First hole band in a continuum model of twisted bilayer WS₂ at 2°, with a 2 meV bias

Take a moiré period of 9.1 nm and a mass of 0.4 mₑ, rounded so that a wave p = (h, j), in reciprocal vectors 60° apart, costs 61|p|² = 61(h² + hj + j²) meV. Summing over g = (1, 0), (−1, 1), (0, −1), and with illustrative couplings, one valley's holes see −22 Σ cos(g·r + 90°) + 1 in layer 1 and −22 Σ cos(g·r − 90°) − 1 in layer 2. Tunnelling out of layer 2 multiplies by −9 Σ exp(iq·r), over q = (−1/3, −1/3), (2/3, −1/3), (−1/3, 2/3). Bloch vector k has p = k + G + K in layer 1 and k + G − K in layer 2, with K = (1/3, 1/3). G is any reciprocal vector. With bands E₁(k) ≤ E₂(k) ≤ …, bound the first one's width W and the gap Δ = min E₂ − max E₁, and test whether the band is topological.

Bounds not marked as approximate are rounded outwards (lower ones down, upper ones up), scaled squared distances up and margins down. Percentages and bounds on W and Δ come from the printed numbers.

The potential is at least −58.2 and the tunnelling at most 27 in norm, so H ≥ 61|p|² − 85.2. Using that on the waves beyond a cutoff, in the Schur complement, gives a lower matrix to set against Ritz's. At Γ and ±K, combine each wave with its turns by 120°, which takes (1, 0) to (−1, 1), and by 240°, weighted by 1, ωᵐ and ω²ᵐ, with ω = exp(2πi/3). H conserves this rotation index m, and the waves with |p|² ≤ 1/3 give these small matrices:

k | m | layer: diagonal entry | size of coupling | lowest level ≤ | with more waves
Γ | 0 | 1: 61/3 + 1 − 22 cos 90° = 64/3; 2: 61/3 − 1 − 22 cos 90° = 58/3 | 18 | 2.31 | [0.00, 0.01]
Γ | 1 | 1: 61/3 + 1 − 22 cos 210° ≈ 40.39; 2: 61/3 − 1 − 22 cos 210° ≈ 38.39 | 9 | 30.34 | [16.76, 16.77]
Γ | 2 | 1: 61/3 + 1 − 22 cos 330° ≈ 2.28; 2: 61/3 − 1 − 22 cos 330° ≈ 0.28 | 9 | −7.77 | [−10.80, −10.79]
K | 0 | 1: 61/3 + 1 − 22 cos 90° = 64/3; 2: −1 | 9√3 | −9.00 | [−17.25, −17.24]
K | 1 | 1: 61/3 + 1 − 22 cos 330° ≈ 2.281 | – | 2.29 | [−5.71, −5.70]
K | 2 | 1: 61/3 + 1 − 22 cos 210° ≈ 40.39 | – | 40.39 | [23.89, 23.90]
−K | 0 | 1: 1; 2: 61/3 − 1 − 22 cos 90° = 58/3 | 9√3 | −7.91 | [−15.79, −15.78]
−K | 1 | 2: 61/3 − 1 − 22 cos 330° ≈ 0.281 | – | 0.29 | [−7.63, −7.62]
−K | 2 | 2: 61/3 − 1 − 22 cos 210° ≈ 38.39 | – | 38.39 | [22.74, 22.75]

In the whole zone |k| ≤ 1/√3, and one lower matrix serves for all levels below 0 if the omitted waves lie higher:

waves | omitted waves at least | upper − lower for E₁ and E₂ at the corners
24 | 61(√(13/3) − 1/√3)² − 85.2 ≈ 53 | up to about 2.0
42 | 61(√(19/3) − 1/√3)² − 85.2 ≈ 144 | up to about 0.058
72 | 61(√(31/3) − 1/√3)² − 85.2 ≈ 339 | up to about 0.00033

The rotations and a mirror with complex conjugation leave 1/6 of the zone, a triangle with corners Γ = (0, 0), K′ = (2/3, −1/3) and K = (1/3, 1/3) (K′ is equivalent to −K). Cut it into cells, and let μ ≤ E₁ be the lower matrix's least eigenvalue. For any point c, μ − 61|k − c|² is concave in k, so its least value at the corners bounds the whole cell. With rounded entries, four triangles give E₁ ≥ −19.58:

corners | μ there | c | 61 × squared distance to c | least difference
Γ, (1/3, −1/6), (1/6, 1/6) | −10.80, −13.90, −14.67 | (0.24, 0.03) | 4.01, 1.78, 0.86 | −15.68
(1/6, 1/6), (1/3, −1/6), K | −14.67, −13.90, −17.25 | (0.33, 0.14) | 1.41, 5.68, 2.33 | −19.58
(1/3, −1/6), (1/2, 0), K | −13.90, −15.61, −17.25 | (0.33, 0.14) | 5.68, 1.51, 2.33 | −19.58
(1/3, −1/6), K′, (1/2, 0) | −13.90, −15.79, −15.61 | (0.56, −0.17) | 3.09, 1.26, 1.37 | −17.05

From above, freeze each cell's lowest state at its centre. Its energy is convex in k, so the corners prove E₁ ≤ −8.56:

corners | frozen state's energy there
Γ, (1/6, −1/12), (1/6, 1/6) | −9.01, −10.91, −12.31
(1/6, −1/12), (1/3, −1/6), (1/6, 1/6) | −11.17, −12.49, −11.93
(1/6, 1/6), (1/3, −1/6), K | −14.24, −8.56, −14.73
(1/3, −1/6), K′, K | −11.86, −11.22, −8.95

E₂ is bounded from below like E₁, after adding to the lower matrix a large multiple of the projector on the centre's lowest state, which has rank one. Conversely, E₁ ≤ −17.24722 at K, E₁ ≥ −10.79063 at Γ and E₂ ≤ −7.92398 at (35/64, −3/32), found by the bisection below, so Δ ≤ 2.86665 and W ≥ 6.45659. The slack is the distance to that, as a share of it. Now bisect the worst cell repeatedly, each half keeping its parent's bound if that is better. Here the corner values and distances aren't rounded.

triangles, at most | min E₁ ≥ | max E₁ ≤ | min E₂ ≥ | W ≤ | slack | time
4 | −19.57 | −8.56 | −11.51 | 11.01 | 71% | 0.2 s
16 | −17.262 | −10.755 | −8.191 | 6.507 | 0.78% | 1.0 s
64 | −17.24731 | −10.79060 | −7.92656 | 6.45671 | 0.0019% | 3.9 s

So 6.45659 ≤ W ≤ 6.45671 and 2.86404 ≤ Δ ≤ 2.86665 meV. The band is isolated, with Δ/W ≥ 0.44, and has m = 2, 0 and 0 at Γ, K and −K. Up to sign, their sum is the Chern number modulo 3, so it isn't zero.

As the bias (half of which is added to layer 1, and half taken from the last layer) varies from its 2 meV, these are the lowest state's m and the least margin by which it lies below the next:

bias | Γ | K | −K
0 | 2, by 8.9 | 0, by 9.8 | 0, by 9.8
5 | 2, by 10 | 0, by 14 | 0, by 5.6
15 | 2, by 13 | 0, by 23 | 1, by 1.9
40 | 2, by 17 | 0, by 45 | 1, by 14
80 | 2, by 20 | 0, by 52 | 1, by 19

So bands 1 and 2 touch at −K between 5 and 15.